An electron in a hard sphere with a tetrahedral field

In atomic units and without spin, H = ½p² + 20(x²z − y²z) in the continuum ball r < 1, with ψ = 0 at its wall. Enclose E, the lowest level with L_z ≡ 0 mod 2 and odd parity in y. Levels are counted within that sector.

Bounds are rounded outwards (lower ones and floors down, upper ones up). Gaps come from the printed numbers.

Split off U = 20(x²z − y²z), which is at least −7.7 in the ball. The rest separates, and local energies bound its first levels:
level | orbital (m) | at least | with U = −7.7
1 | 3d (2) | 16.60 | 8.90
2 | 4f (2) | 24.41 | 16.71
3 | 5g (2) | 33.47 | 25.77

Try f = r²(1 − r)Y(2, 2), where Y(ℓ, m) are normalized spherical harmonics with Condon–Shortley signs, taken real and going as sin mφ.
  (x²z − y²z)Y(2, 2) = r³[(2√231/231)Y(5, 4)], and ⟨r³⟩ = 21/55.
With ⟨½p²⟩ = 18, E ≤ 18, and the variance is 130.9. Temple's bound E ≥ ⟨H⟩ − variance/(ρ − ⟨H⟩) needs a floor ρ under level 2 but above ⟨H⟩, and 16.71 is too low.

To raise it, replace U by sU − 7.7(1 − s), so that every level rises with s. A floor ρ for one level then stays valid at larger s. There, each negative root of (H − ρ)v = μ(H − ρ)²v in a basis gives a floor ρ + 1/μ for one of the levels below (Lehmann). With 308 polynomials, and each s chosen beforehand from their Ritz values:
s | floor used | new floors, from level 1 | seconds, given the matrices
1 | 25.77 for level 3 | 16.57, 24.31 | 0.1
With ρ = 24.31 as the floor for level 2, the single function f gives E ≥ 18.000 − 130.9/6.31 ≥ −3. Four orthogonal functions, each normalized, do better:
function | row of H | row of H² | coefficient
r²(1 − r)Y(2, 2) | 18.0000, 6.5137, 1.1308, 0 | 454.879, 803.532, 89.051, 41.995 | 100
r²(1 − r)(r − 7/10)Y(2, 2) | 6.5137, 48.1905, 0.9207, 0.7748 | 803.532, 3987.848, 131.970, 185.742 | −22
r⁵(1 − r)Y(5, 4) | 1.1308, 0.9207, 52.5000, 24.7584 | 89.051, 131.970, 4474.703, 8196.809 | −3
r⁵(1 − r)(r − 13/16)Y(5, 4) | 0, 0.7748, 24.7584, 115.2949 | 41.995, 185.742, 8196.809, 28782.777 | 1
That mixture has ⟨H⟩ ≈ 174512.1277/10494 ≈ 16.6297, ⟨H²⟩ ≈ 2927457.674/10494 ≈ 278.965 and variance 2.42, so 16.31 ≤ E ≤ 16.63.

Lehmann's lower bound is Temple's for the best mixture. Here it and Ritz's upper bound use polynomials in r, x, y and z that vanish at the wall, and Δ ≈ 7.74 is the distance to level 2.
degree | functions | Lehmann from 16.71 | Lehmann from 24.31 | Ritz | gap/Δ | seconds, given the matrices
3 | 1 | no bound | −3 | 19 | 2.8 | 0.004
4 | 3 | −45 | 16.24 | 16.66 | 0.054 | 0.003
5 | 7 | −7 | 16.36 | 16.62 | 0.034 | 0.004
6 | 13 | 11.3 | 16.515 | 16.586 | 0.0092 | 0.004
7 | 22 | 16.46 | 16.5752 | 16.5771 | 2.5e-4 | 0.004
9 | 50 | 16.5672 | 16.57681 | 16.57698 | 2.2e-5 | 0.005
11 | 95 | 16.576945 | 16.57696682 | 16.57696720 | 4.9e-8 | 0.008

The best function has ⟨x²z − y²z⟩ ≈ −0.00318 (f has 0), and its largest weights are 0.9988 on Y(2, 2), 0.0011 on Y(5, 4), 1.4e-6 on Y(4, 2), 6.7e-7 on Y(6, 6) and 4.2e-7 on Y(8, 6) (uncertified).

Scaling the applied field:
factor | steps in s | level 2's floor before | after | lower | upper
0.1 | 0 | 23.64 | 23.64 | 16.6084 | 16.6085
0.3 | 1 | 22.10 | 24.40 | 16.6058 | 16.6059
0.7 | 1 | 19.02 | 24.36 | 16.5931 | 16.5932
1 | 1 | 16.71 | 24.31 | 16.5769 | 16.5770
1.3 | 2 | 14.40 | 24.24 | 16.5549 | 16.5550